The occupation of π₅ in 3-methylthiophene from density matrices under an energy cap

3-Methylthiophene, C₅H₆S, has the SMILES Cc1ccsc1, whose order numbers its heavy atoms. Its heavy atoms are held planar, with these (x, y, z) in Å and their images under x → −x: C1 (0, −0.24, −1.73), C2 (0, −0.17, −0.22), C3 (0, 1.05, 0.53), C4 (0, 0.84, 1.88), S5 (0, −0.81, 2.25), C6 (0, −1.25, 0.61), H on C1 (0, −1.27, −2.08), H on C1 (−0.88, 0.26, −2.15). The other hydrogens lie on the outer bisectors, with C–H = 1.09 Å. π means odd in x. Ĥ is the Coulomb Hamiltonian of 8 π electrons (44 more are frozen) in 7 orbitals: π₁² π₂² π₃² π₄² of Hartree–Fock (RHF) in cc-pVDZ, and the 3 virtual π combinations closest to the STO-3G space. Its rounded integrals define a finite-basis problem, not the continuum one. Energies are in mEh, with totals counted from E(RHF) = −590.360 Eh. The Fock levels are π₁ −577 (42% on C1), π₂ −509 (31% on S5), π₃ −333 (47% on S5), π₄ −320 (37% on C6), π₅ 235, π₆ 354 (34% each on C2 and C3) and π₇ 655 (47% each on C1 and H). Percentages are uncertified weights of orbitals on atoms (all H together) and, below, of vectors in excitations i → a of the RHF determinant (only the largest are listed).

ψ is the lowest of 490 ¹A′ states (in Cs), and A is the occupation of π₅, the number of electrons in that orbital. Operators are projected on these states. Enclose ⟨A⟩ in ψ by semidefinite programs over the 665 elements of the one- and two-electron density matrices, given the electron number N, the spin S and an upper bound U on the energy. Bounds are rounded outwards. Widths are taken from the printed bounds; other table entries, intermediate steps and diagnostics use unrounded values.

The one-electron matrix of A has the rounded eigenvalues 0 (×6), 1. Filling the unrounded ones from either end with 4 pairs gives A₋ = 0 ≤ A ≤ A₊ = 2. Every state has ⟨O†O⟩ ≥ 0 for O ~ aa (D), a†a† (Q) and a†a (G), and ⟨O†O + OO†⟩ ≥ 0 for aaa (T1). For O ~ a†a that keep its spin and spatial symmetry, the eigenstate ψ also obeys 21 Brillouin equations ⟨[Ĥ, O]⟩ = 0 (B) and, being the lowest, stability, ⟨[O†, [Ĥ, O]]⟩ ≥ 0 (St). So ⟨A⟩ lies between the extremes of A over all density matrices that pass these tests and have ⟨Ĥ⟩ ≤ U; no gap is needed. With U = −53.51, from full CI, verified dual solutions give these intervals, whose widths are in units of 0.0714, the distance from RHF's 0 to the uncertified true 0.0714:
conditions | largest block | seconds | energy ≥ | ⟨A⟩ | width
D and occupations ≤ 2 | 28 | 0.53 | −1841 | [A₋, A₊] | 28
DQ | 28 | 0.61 | −109 | [0.00, 0.57] | 8.0
DQG | 49 | 1.3 | −57.0 | [0.034, 0.135] | 1.4
DQG + B | 49 | 1.3 | −57.0 | [0.034, 0.135] | 1.4
DQG + T1 | 112 | 3.3 | −54.04 | [0.054, 0.093] | 0.55
DQG + T1 + B | 112 | 3.4 | −54.04 | [0.054, 0.093] | 0.55

B removes under 3% of the DQG width. It cannot raise the energy bound, since the relaxed set is closed under orbital rotations. T1 takes the distance from that bound to U from 3.49 to 0.53, for which a square-root law predicts a width of 0.101×√(0.53/3.49) ≈ 0.039; it is 0.039. Keeping occupations between 0 and 2, DQG + B gives [0.03, 0.16] without D, [0.02, 0.20] without Q and [0.00, 0.56] without G.

On states of this N and S, with the squares O†O sorted by O's spin, the DQG certificates read, with rounded multipliers, A − 0.034 ⪰ 0.00468(U − Ĥ) + squares, whose mean in ψ includes 31% from singlet G, 29% from triplet G and 15% from triplet Q; and 0.135 − A ⪰ 0.00996(U − Ĥ) + squares, whose mean in ψ includes 37% from singlet G, 23% from triplet G and 20% from singlet D. DQG's extreme one-electron density matrices (uncertified) differ most in:
element | of A | at the minimum | in ψ | at the maximum
π₅ | 1 | 0.035 | 0.071 | 0.134
π₄ | 0 | 1.964 | 1.935 | 1.882
π₃ | 0 | 1.977 | 1.969 | 1.953
π₆ | 0 | 0.040 | 0.046 | 0.060
The minimum has |⟨[Ĥ, O]⟩| = 3.5 for the rotation of π₃ into π₅, and a violated doublet T1 condition, led by a(π₄) a(π₄) a(π₅). The maximum has |⟨[Ĥ, O]⟩| = 3.8 for the rotation of π₃ into π₅, and a violated doublet T1 condition, led by a(π₄) a(π₄) a(π₆).

Looser caps give these intervals, beside the extremes over genuine states under the same cap:
cap U | all ¹A′ states (uncertified) | DQG | DQG + B | DQG + B + St
none | – | [A₋, A₊] | [A₋, A₊] | [A₋, 1.80]
0 (RHF) | [0.00, 0.41] | [A₋, 0.44] | [A₋, 0.44] | [A₋, 0.44]
−51.5 (CISD) | [0.039, 0.114] | [0.02, 0.16] | [0.02, 0.16] | [0.02, 0.16]
−53.51 (full CI) | [0.0689, 0.0739] | [0.034, 0.135] | [0.034, 0.135] | [0.034, 0.135]